Quantum Max Cut on a graph with 14 vertices and 27 edges, with weights

On 14 qubits, hᵢⱼ = (1 − SWAPᵢⱼ)/2 projects on a singlet. Bound the top eigenvalue λ of Σ w hᵢⱼ over the 27 edges:
w = 3 on 2–3, 4–5, 6–7, 8–13, 12–13, 13–14
w = 2 on 1–2, 1–4, 1–6, 3–12, 5–14, 7–8, 8–9, 8–12, 8–14, 10–14, 11–12, 12–14
w = 1 on 2–7, 2–9, 3–4, 4–11, 5–6, 6–10, 9–10, 9–11, 10–11

Bounds are rounded outwards (lower ones down, upper ones up). Percentages come from the printed bounds, and the share of λ that the matching achieves is rounded down.

Any state's score bounds λ from below. A maximum cut, {1,3,5,7,9,11,13,14} | {2,4,6,8,10,12}, misses 5–14, 6–10, 8–12, 9–11, 13–14, and scores 42/2 as a product state. Singlets on the matching 2–3, 4–5, 6–7, 8–9, 10–14, 12–13 leave 1/4 on the other edges, and score 16 + 35/4 = 24.75.

From above, a star of d edges has Σh ≤ (d+1)/2, so the positive parts of 2⟨h⟩ − 1 form a fractional matching. Its dual, yᵢ + yⱼ ≥ w with y = 5/2 on {4}, 2 on {2,6}, 3/2 on {8,12,13,14}, 1 on {3,7} and 1/2 on {5,9,10,11} (0 elsewhere), gives λ ≤ (51 + 16.5)/2 = 33.75.

Squares of Hermitian operators are nonnegative, and expand by h² = h and {hᵢⱼ, hᵢₖ} = (hᵢⱼ + hᵢₖ − hⱼₖ)/2. Images are under the 3 symmetries generated by (2 4 6)(3 5 7)(8 12 14)(9 11 10).
  (3 − (h₁,₂ + h₂,₇ + h₂,₉) − 2h₂,₃)² = 9 − 3(h₁,₂ + h₂,₇ + h₂,₉) − 5h₂,₃ − (h₁,₃ + h₃,₇ + h₃,₉) − 0.5(h₁,₇ + h₁,₉ + h₇,₉), weight 14, 3 images
  (7 − 3h₁,₂ − 5h₂,₃ − (h₂,₇ + h₂,₉))² = 49 − 22.5h₁,₂ − 32.5h₂,₃ − 8.5(h₂,₇ + h₂,₉) − 7.5h₁,₃ − 1.5(h₁,₇ + h₁,₉) − 2.5(h₃,₇ + h₃,₉) − 0.5h₇,₉, weight 7, 3 images
  (3 − (h₃,₁₂ + h₈,₁₂ + h₁₁,₁₂ + h₁₂,₁₃ + h₁₂,₁₄))² = 9 − 3(h₃,₁₂ + h₈,₁₂ + h₁₁,₁₂ + h₁₂,₁₃ + h₁₂,₁₄) − 0.5(h₃,₈ + h₃,₁₁ + h₃,₁₃ + h₃,₁₄ + h₈,₁₁ + h₈,₁₃ + h₈,₁₄ + h₁₁,₁₃ + h₁₁,₁₄ + h₁₃,₁₄), weight 5, 3 images
  (7 − 3(h₃,₁₂ + h₁₁,₁₂ + h₁₂,₁₃) − (h₈,₁₂ + h₁₂,₁₄))² = 49 − 21(h₃,₁₂ + h₁₁,₁₂ + h₁₂,₁₃) − 8(h₈,₁₂ + h₁₂,₁₄) − 1.5(h₃,₈ + h₃,₁₄ + h₈,₁₁ + h₈,₁₃ + h₁₁,₁₄ + h₁₃,₁₄) − 4.5(h₃,₁₁ + h₃,₁₃ + h₁₁,₁₃) − 0.5h₈,₁₄, weight 9, 3 images
  (7 − 4(h₈,₁₃ + h₁₂,₁₃ + h₁₃,₁₄))² = 49 − 24(h₈,₁₃ + h₁₂,₁₃ + h₁₃,₁₄) − 8(h₈,₁₂ + h₈,₁₄ + h₁₂,₁₄), weight 3
  (3 − 2(h₉,₁₀ + h₉,₁₁ + h₁₀,₁₁))² = 9 − 6(h₉,₁₀ + h₉,₁₁ + h₁₀,₁₁), weight 17
The weighted sum is ≥ 0, with constant 3×14×9 + 3×7×49 + 3×5×9 + 3×9×49 + 3×49 + 17×9 = 3165. Dropping non-edges, each coefficient of −h should reach 102w:
  1–2, 1–4, 1–6: 14×3 + 7×22.5 = 199.5, short by 4.5 each
  2–3, 4–5, 6–7: 14×5 + 7×32.5 = 297.5, short by 8.5 each
  2–7, 3–4, 5–6: 14×3 + 7×8.5 = 101.5, short by 0.5 each
  2–9, 4–11, 6–10: 14×3 + 7×8.5 = 101.5, short by 0.5 each
  3–12, 5–14, 7–8: 5×3 + 9×21 = 204
  8–9, 10–14, 11–12: 5×3 + 9×21 = 204
  8–12, 8–14, 12–14: 2×5×3 + 5×0.5 + 2×9×8 + 9×0.5 + 3×8 = 205
  8–13, 12–13, 13–14: 2×5×0.5 + 5×3 + 2×9×1.5 + 9×21 + 3×24 = 308
  9–10, 9–11, 10–11: 17×6 = 102
Since h ≤ 1, λ ≤ (3165 + 42)/102 < 31.4412.

Diagonalization certifies 28.0421 ≤ λ ≤ 28.0422. Measured from the lower end, the stars are 20% off and these squares 12%. At level k of a hierarchy, a semidefinite program finds the best sum of squares of degree-k polynomials in Paulis or swaps:
  Pauli level 1 (31 moments): λ ≤ 39.5244, 41% off
  swap level 1 (1032 moments, 0.6 s): λ ≤ 29.0435, 3.6% off
  Pauli level 2 (1032 moments, 2 s): λ ≤ 28.5051, 1.7% off

Uncertified ⟨h⟩ at swap level 1 (in brackets, the top eigenstate), for one edge of each symmetry class: 0.62 (0.59) on 1–2, 0.78 (0.80) on 2–3, 0.44 (0.45) on 2–7, 0.38 (0.39) on 2–9, 0.57 (0.46) on 3–12, 0.70 (0.81) on 8–9, 0.26 (0.31) on 8–12, 0.57 (0.49) on 8–13, 0.49 (0.30) on 9–10. The relaxation puts 7.615 on the 21 pairs within {8…14}, where a total spin ≥ 1/2 allows (7 − 1)(7 + 3)/8 = 7.5. That constraint alone gives 28.9860, closing 6% of the gap.

By the printed squares alone, the matching achieves 24.75/31.4412 ≥ 78.7% of λ.